Relaxation of a shock in a biased exclusion process with up to 2 particles a site

A particle hops from a site with a to a neighbour with b at rate u(a)v(b) times 9/10 to the right and 1/10 to the left, where u(1…2) = 4, 3 and v(0…1) = 3, 4. Detailed balance makes minus the generator similar to a symmetric H = Σhᵢ on the infinite chain. Bound Δ, the infimum of its positive spectrum over finite changes to the empty chain, the full chain and the kink that is empty on the left and full on the right.

All bounds are rounded outwards (lower ones down, upper ones up). The percentage width comes from the printed bounds, as does the percentage after “more than”, which is rounded up.

By occupations, minus the generator has these nonzero blocks on one bond:
01 10 (and 1 more with this spectrum): [[6,−6], [−54,54]]/5, eigenvalues 0, 12
02 11 20: [[9,−9,0], [−144,160,−16], [0,−81,81]]/10, characteristic polynomial x(100x² − 2500x + 12537), eigenvalues 0, 6.94, 18.1
The largest eigenvalue of any block is at most 181/10. The slowest blocks on two bonds are
001 010 100 (and 1 more with this spectrum): [[6,−6,0], [−54,60,−6], [0,−54,54]]/5, eigenvalues 0, 42/5, 78/5
002 011 020 101 110 200 (and 1 more with this spectrum): [[9,−9,0,0,0,0], [−144,172,−16,−12,0,0], [0,−81,90,0,−9,0], [0,−108,0,120,−12,0], [0,0,−144,−108,268,−16], [0,0,0,0,−81,81]]/10, eigenvalues 0, 6.18, 7.90, 10.9, 20.0, …
012 021 102 111 120 201 210: [[24,−12,−12,0,0,0,0], [−108,117,0,−9,0,0,0], [−108,0,117,−9,0,0,0], [0,−144,−144,320,−16,−16,0], [0,0,0,−81,93,0,−12], [0,0,0,−81,0,93,−12], [0,0,0,0,−108,−108,216]]/10, eigenvalues 0, 6.47, 93/10, 117/10, 13.0, …

Upper bounds. A lone particle or hole has the band w(1 − (3/5)cos k), with w = 12, so Δ ≤ 24/5. A kink's sector has exactly one zero mode, so by min–max the second level of any truncation is at least Δ. The configurations …0022…, …001122…, …0010122…, …002022…, …0012122… give [[9,−9,0,0,0], [−144,184,−12,−16,−12], [0,−108,144,0,0], [0,−81,0,99,0], [0,−108,0,0,144]]/10, whose lowest level is about 0.0490 and whose second is at most 8.23. A droplet, a few particles in the empty chain or holes in the full one, has no zero mode, so its first level counts. It is taken up to translation, at k = 0. Keeping more and more configurations, and leaving out sectors that repeat a last bound:
sector of | configurations kept | Δ ≤ | seconds, including any abandoned larger truncations
…0022… | 5, 19, 147 | 8.23, 5.53, 4.805 | 0.9
…00122… | 6, 22, 164 | 9.31, 6.50, 5.28 | 0.7
…00200… | 3, 5, 9, 15, 31 | 6.25, 6.16, 6.16, 6.16, 6.16 | 0.05
…002100… | 8, 19, 53, 134, 526 | 7.45, 7.26, 7.25, 7.25, 7.25 | 1

Lower bounds. Let εₘ be the least nonzero level of m consecutive terms with open ends. Terms more than 1 apart commute, so their products are ≥ 0, and ‖h‖ ≤ 18.1. Squaring the block and adding its translates, as Knabe did, then gives Δ ≥ (mεₘ − 18.1)/(m − 1). Gosset and Mozgunov's weights j(m + 1 − j) on the terms give (28/27)(ε₆ − 543/280) at m = 6. More flexibly, a semidefinite program makes Σᵢⱼhᵢhⱼ/(m − |i − j|) − γΣhᵢ/m + Y⊗1 − 1⊗Y ≥ 0 on the block, where Y acts on the excited states of m − 1 terms, within each class of strings that they connect. Over all translates Y cancels and only distant products are missing, so H² ≥ γH and Δ ≥ γ.
m | largest matrix | εₘ ≥ | particles in it | Knabe | Gosset–Mozgunov | unknowns in Y | γ | seconds
2 | 7 | 6.183 | 2 | none | none | 5 | 4.49 | 0.02
3 | 19 | 5.631 | 4 | none | 0.279 | 57 | 4.67 | 0.05
4 | 51 | 5.375 | 4 | 17/15 | 2.08 | 513 | 4.718 | 0.2
5 | 141 | 5.171 | 6 | 1.93 | 2.82 | 4355 | 4.723 | 22
6 | 393 | 5.061 | 6 | 2.4532 | 3.23 | – | not run | 0.3

What mattered at m = 4. Each version of that inequality is limited by a worst block state (uncertified), whose products at distance 0, 1, … add up to about the best γ, in units of its energy. With Y = 0 it has 12, 38, 38, 12% of its energy on successive terms (averaged over degenerate states), whereas Y forces equal shares.
version | % of its energy in the leading parts of h, by particles n on the bond | products by distance | γ
Y = 0 | n = 2: 56, n = 1: 22, n = 3: 22 | 10.088, −6.102, 0.039, 0.001 | 4.02
no products beyond distance 1 | n = 1: 34.6, n = 3: 34.6, n = 2: 30.8 | 10.821, −6.146 | 4.67
full | n = 1: 36, n = 3: 36, n = 2: 28 | 10.925, −6.221, 0.013, 0.0003 | 4.718

So 4.723 ≤ Δ ≤ 24/5, a width of 1.6% of the upper bound. No kink or droplet has a positive level more than 1.7% below the lower of the lone particle's and hole's bands.